Band minimum with Rashba spin–orbit coupling, in a rectangular lattice with plane group pg

A spin-½ particle in the infinite plane has H = p² + 0.5 p₁σy − 0.5 p₂σx + V, where p₁ and p₂ are the components of −i∇ along ∇x and across it (on the side of ∇y), and

V = −0.6 C₁ + 0.5 C₂ − 0.5 C₃
C₁ = cos x
C₂ = sin x sin y
C₃ = cos x sin 2y

The coordinates are the phases bᵢ·r of the cell's reciprocal basis, so ∇² = ∂x² + 0.5∂y², with energies in units of ħ²b₁²/2m. Reciprocal vectors G = (h, j) have integer entries, and |G|² = h² + 0.5j². Bound its least energy E₁ over all Bloch vectors.

Bounds are rounded outwards (lower ones down, upper ones up), and squared distances are rounded up. Percentages come from the printed numbers.

Term by term V ≥ −(0.6×1 + 0.5×1 + 0.5×1) = −1.6, and subdividing the cell proves V ≥ v = −1.16. First bound E₀, the least energy of p² + V, whose eigenfunction is positive and so fully symmetric.

function | t = p² | mean square
f₁ = 1 | 0 | 1
f₂ = cos x | 1 | 1/2
f₃ = sin x sin y | 1.5 | 1/4
f₄ = sin 2y | 2 | 1/2
f₅ = cos x sin 2y | 3 | 1/4
f₆ = cos 2x | 4 | 1/2
f₇ = sin 2x sin y | 4.5 | 1/4
f₈ = cos 2x sin 2y | 6 | 1/4

C₁f₁ = f₂
C₂f₁ = f₃
C₃f₁ = f₅
Vf₁ = −0.6 f₂ + 0.5 f₃ − 0.5 f₅
C₁f₂ = (1/2) f₁ + (1/2) f₆
C₂f₂ = (1/2) f₇
C₃f₂ = (1/2) f₄ + (1/2) f₈
Vf₂ = −0.3 f₁ − 0.25 f₄ − 0.3 f₆ + 0.25 f₇ − 0.25 f₈

Orthogonal to f₁ and f₂, p² + V ≥ t + v ≥ 1.5 − 1.16 = 0.34. So E = −0.283 is a lower bound if the Schur complement of p² + V − E on f₁ and f₂ is nonnegative. Each other function lowers that by at most the product of its couplings over t + v − E, which leaves [[a, b], [b, c]], with
a = 0.283 − 0.0625/0.623 − 0.0625/2.123 ≥ 0.1532
c = 0.6415 − 0.03125/1.123 − 0.045/3.123 − 0.015625/3.623 − 0.015625/5.123 ≥ 0.5919
b = −0.3
As a > 0 and ac ≥ b², E₀ ≥ −0.283. From above, f₁ + u f₂ has energy (−0.6 u + 0.5 u²)/(1 + 0.5 u²), and u = 0.52 gives E₀ ≤ −0.155. More functions give −0.21755 ≤ E₀ ≤ −0.21754.

Without V the least energy is min [p² − 0.5 |p|] = −0.0625, so E₁ ≥ −1.2225. Multiplying the minimizing spinor plane wave by that eigenfunction gives E₁ ≤ E₀ − 0.0625 ≤ −0.2800. Completing squares, H = (p₁ + 0.25σy)² + (p₂ − 0.25σx)² − 0.125 + V. A gauge field, even a matrix one, can't bring the kinetic energy below that of the spinor's modulus, so this diamagnetic inequality gives E₁ ≥ E₀ − 0.125 ≥ −0.3426. Or give a share s of p² to the spin terms and the rest to V, and add the two parts' least energies. These rows include the best of s = 0.1, 0.2, …, 0.9:

s | spin part ≥ | lattice part ≥ | E₁ ≥
0.2 | −0.3125 | −0.2598 | −0.5723
0.4 | −0.1563 | −0.3202 | −0.4765
0.6 | −0.1042 | −0.4136 | −0.5178

V's symmetries, with the spin turned to match, and time reversal leave 1/4 of the zone, a quadrilateral with corners Γ = (0, 0), Y = (0, 1/2), X = (1/2, 0) and S = (1/2, 1/2). Keep 130 spinor waves, and use H ≥ p² − 0.5 |p| − 1.16 on the rest, with |p| ≥ |G| − max |k|, in a Schur complement at energy 0.4, to get a lower matrix. Cut the domain into cells, and let μ be the lower matrix's least eigenvalue at k, which is at most the lowest band there. For any point c, μ − |k − c|² is concave in k, so its least value at the corners bounds the whole cell. With rounded entries, eight triangles give E₁ ≥ −0.3224:

corners | μ there | c | squared distance to c | least difference
Γ, (0, 1/4), (1/4, 1/4) | −0.2564, −0.3048, −0.3028 | (0.12, 0.25) | 0.0457, 0.0144, 0.0169 | −0.3197
Γ, X, (1/4, 1/4) | −0.2564, −0.2581, −0.3028 | (0.25, 0.06) | 0.0643, 0.0643, 0.0181 | −0.3224
(0, 1/4), Y, (1/8, 3/8) | −0.3048, −0.2966, −0.3064 | (0.05, 0.34) | 0.0066, 0.0153, 0.0063 | −0.3127
(0, 1/4), (1/8, 3/8), (1/4, 1/4) | −0.3048, −0.3064, −0.3028 | (0.12, 0.25) | 0.0144, 0.0079, 0.0169 | −0.3197
(1/8, 3/8), Y, (1/4, 1/2) | −0.3064, −0.2966, −0.2873 | (0.11, 0.45) | 0.0031, 0.0134, 0.0209 | −0.3100
(1/4, 1/4), (1/8, 3/8), (1/4, 1/2) | −0.3028, −0.3064, −0.2873 | (0.18, 0.32) | 0.0074, 0.0046, 0.0211 | −0.3110
(1/4, 1/4), (1/4, 1/2), S | −0.3028, −0.2873, −0.2737 | (0.34, 0.34) | 0.0122, 0.0209, 0.0384 | −0.3150
(1/4, 1/4), X, S | −0.3028, −0.2581, −0.2737 | (0.36, 0.28) | 0.0126, 0.0588, 0.0438 | −0.3175

Ritz's value at about (0, 0.339), found by the bisection below, gives E₁ ≤ −0.308392. The slack is the distance to the best upper bound, as a share of E₀ − E₁ ≈ 0.0909. Now bisect the worst cell repeatedly, each half keeping its parent's bound if that is better. Here the corner values and distances aren't rounded.

method | E₁ ≥ | slack | time
diamagnetic | −0.3426 | 38% | –
sharing, s = 0.4 | −0.4765 | 185% | –
two triangles | −0.3626 | 60% | 22 ms
eight triangles | −0.3214 | 14% | 0.1 s
30 triangles | −0.30928 | 0.98% | 0.5 s
120 triangles | −0.308395 | 0.0033% | 2.2 s

So −0.308395 ≤ E₁ ≤ −0.308392. At Γ the band is at least −0.2564, so the minimum isn't there. The spin terms gain between 1.45 and 1.46 times what they do without V. At other couplings:

spin–orbit terms times | E₀ − E₁ | without V | a near-best k
0.5 | [0.0230, 0.0231] | 0.0156 | (0, 0.17)
1 | [0.0908, 0.0909] | 0.0625 | (0, 0.34)
1.5 | [0.2066, 0.2067] | 0.1406 | (0.50, 0.39)